Building the Kantorovich potential of five atoms on 10 sites of a body-centred cubic lattice

A finite lattice model has five atoms, at most one per site. With coordinates in units of 1/√3, the sites are A (2,0,0), B (2,2,0), C (1,1,1), D (3,3,1), E (0,2,2), F (2,2,2), G (2,4,2), H (3,1,3), J (1,3,3), K (4,0,4). The soft-core pair energy 200/(1 + r⁶/64) is rounded to w = 197, 193, 154, 113, 100, 40, 36, 22 at squared distances r² = 1, 4/3, 8/3, 11/3, 4, 19/3, 20/3, 8. The mean occupations are ρ = A 0.8, B 0.8, C 0.8, D 0.6, E 0.4, F 0.4, G 0.2, H 0.4, J 0.2, K 0.4. A plan is a mixture of configurations (lists of occupied sites) with these means, and V is the least mean repulsion of any plan. No quantum state with these occupations has less.

The pair energies are
    B   C   D   E   F   G   H   J   K
A 193 197 113 100 154  36 113  40  36
B     197 197 154 193 154 113 113  22
C         154 197 197 113 154 154  40
D             113 197 197 154 154  40
E                 193 154 113 197  22
F                     193 197 197 100
G                         113 197  22
H                             154 197
J                                  40

Given any potential u on the sites, call a configuration's repulsion minus its sum of u its net energy. If c is the lowest of the 252 net energies, averaging gives V ≥ c + Σ u_i ρ_i. Start from the Hartree potential Σ_{j≠i} w_ij ρ_j, rounded: u = A 556, B 676, C 696, D 643, E 630, F 827, G 593, H 653, J 613, K 242. The lowest is AEFGH, with c = 1366 − 556 − 630 − 827 − 593 − 653 = −1893, so V ≥ −1893 + 3110.2 = 1217.2.

If every lowest configuration has at most k atoms in a set S, but ρ(S) > k, raising u on S by δ gains δ(ρ(S) − k), until a fuller configuration ties. Each step scans many sets for an S with a large gain. It lists the configurations that are lowest, then one that ties with them soonest and its present net energy. A site written twice counts double, and is raised by 2δ.
1. S = BCDK has ρ = 2.6 but gets none from AEFGH. ADEGH has 1 there, at 1206 − 556 − 643 − 630 − 593 − 653 = −1869, so δ = 24. Now u = (556, 700, 720, 667, 630, 827, 593, 653, 613, 266), c = −1893, V ≥ 1279.6.
2. S = ABCD has ρ = 3 but gets at most 2 from ADEGH, AEFGH. BCDJK has 3 there, at 1111 − 700 − 720 − 667 − 613 − 266 = −1855, so δ = 38. Now u = (594, 738, 758, 705, 630, 827, 593, 653, 613, 266), c = −1969, V ≥ 1317.6.
3. S = ABCF has ρ = 2.8 but gets at most 2 from ADEGH, BCDJK. ABFHJ has 3 there, at 1467 − 594 − 738 − 827 − 653 − 613 = −1958, so δ = 11. Now u = (605, 749, 769, 705, 630, 838, 593, 653, 613, 266), c = −1991, V ≥ 1326.4.
4. S = ABCEF has ρ = 3.2 but gets at most 3 from ABFHJ, ACFGH, BCDJK. ABEFH has 4 there, at 1523 − 605 − 749 − 630 − 838 − 653 = −1952, so δ = 39. Now u = (644, 788, 808, 705, 669, 877, 593, 653, 613, 266), c = −2108, V ≥ 1334.2.
5. S = ACDEJ has ρ = 2.8 but gets 2 from ABEFH, ABFHJ, ACFGH. ADEFH has 3 there, at 1447 − 644 − 705 − 669 − 877 − 653 = −2101, so δ = 7. Now u = (651, 788, 815, 712, 676, 877, 593, 653, 620, 266), c = −2122, V ≥ 1339.8.
6. S = ABC has ρ = 2.4 but gets at most 2 from ABEFH, ABFHJ, ACFGH, ADEFH. ABCGH has 3 there, at 1383 − 651 − 788 − 815 − 593 − 653 = −2117, so δ = 5. Now u = (656, 793, 820, 712, 676, 877, 593, 653, 620, 266), c = −2132, V ≥ 1341.8.
7. S = AD has ρ = 1.4 but gets 1 from ABCGH, ABEFH, ABFHJ, ACFGH. ACDFJ has 2 there, at 1557 − 656 − 820 − 712 − 877 − 620 = −2128, so δ = 4. Now u = (660, 793, 820, 716, 676, 877, 593, 653, 620, 266), c = −2136, V ≥ 1343.4.
8. S = AK has ρ = 1.2 but gets 1 from ABCGH, ABEFH, ABFHJ, ACDFJ, ACFGH. ABFJK has 2 there, at 1088 − 660 − 793 − 877 − 620 − 266 = −2128, so δ = 8. Now u = (668, 793, 820, 716, 676, 877, 593, 653, 620, 274), c = −2144, V ≥ 1345.
9. S = BD has ρ = 1.4 but gets at most 1 from ABCGH, ABEFH, ABFHJ, ABFJK, ACDFJ, ACFGH, ACFGK. ABDEH has 2 there, at 1363 − 668 − 793 − 716 − 676 − 653 = −2143, so δ = 1. Now u = (668, 794, 820, 717, 676, 877, 593, 653, 620, 274), c = −2145, V ≥ 1345.4.
10. S = AABCCDEFHK has ρ = 6.2 but gets at most 6 from ABCGH, ABDEH, ABEFH, ABFHJ, ABFJK, ACDFJ, BCDEK, BCDFK. ACDEF has 7 there, at 1615 − 668 − 820 − 717 − 676 − 877 = −2143, so δ = 2. Now u = (672, 796, 824, 719, 678, 879, 593, 655, 620, 276), c = −2157, V ≥ 1345.8.
11. S = ABJK has ρ = 2.2 but gets at most 2 from ABCGH, ABDEH, ABEFH, ACDEF, ACDEK, ACDFJ, BCDEK, BCDFK. ABCJK has 4 there, at 1032 − 672 − 796 − 824 − 620 − 276 = −2156, so δ = 1/2 = 0.5. Now u = (672.5, 796.5, 824, 719, 678, 879, 593, 655, 620.5, 276.5), c = −2158, V ≥ 1345.9.
12. S = AABBCCDEF has ρ = 6.2 but gets 6 from ABCGH, ABCJK, ABDEH, ABEFH, ACDEK, ACDFJ, BCDEK, BCDFK. ABCFJ has 7 there, at 1635 − 672.5 − 796.5 − 824 − 879 − 620.5 = −2157.5, so δ = 0.5. Now u = (673.5, 797.5, 825, 719.5, 678.5, 879.5, 593, 655, 620.5, 276.5), c = −2161, V ≥ 1346.

The lowest configurations can now be mixed into ρ, and such a plan attains the bound:
probability | configuration | repulsion | sum of u
0.2 | ABCFJ | 193 + 197 + 154 + 40 + 197 + 193 + 113 + 197 + 154 + 197 = 1635 | 3796
0.2 | ABCGH | 193 + 197 + 36 + 113 + 197 + 154 + 113 + 113 + 154 + 113 = 1383 | 3544
0.2 | ABDEH | 193 + 113 + 100 + 113 + 197 + 154 + 113 + 113 + 154 + 113 = 1363 | 3524
0.2 | ACDEK | 197 + 113 + 100 + 36 + 154 + 197 + 40 + 113 + 40 + 22 = 1012 | 3173
0.2 | BCDFK | 197 + 197 + 193 + 22 + 154 + 197 + 40 + 197 + 40 + 100 = 1337 | 3498
Hence V = 0.2·1635 + 0.2·1383 + 0.2·1363 + 0.2·1012 + 0.2·1337 = 1346, which is 209.44 below the mean field, Σ_{i<j} w_ij ρ_i ρ_j = 1555.44. Relative to that 209.44, the gap was 61% initially, 9.4% after step 3, 2.0% after step 6, 0.29% after step 9 and 0.048% after step 11.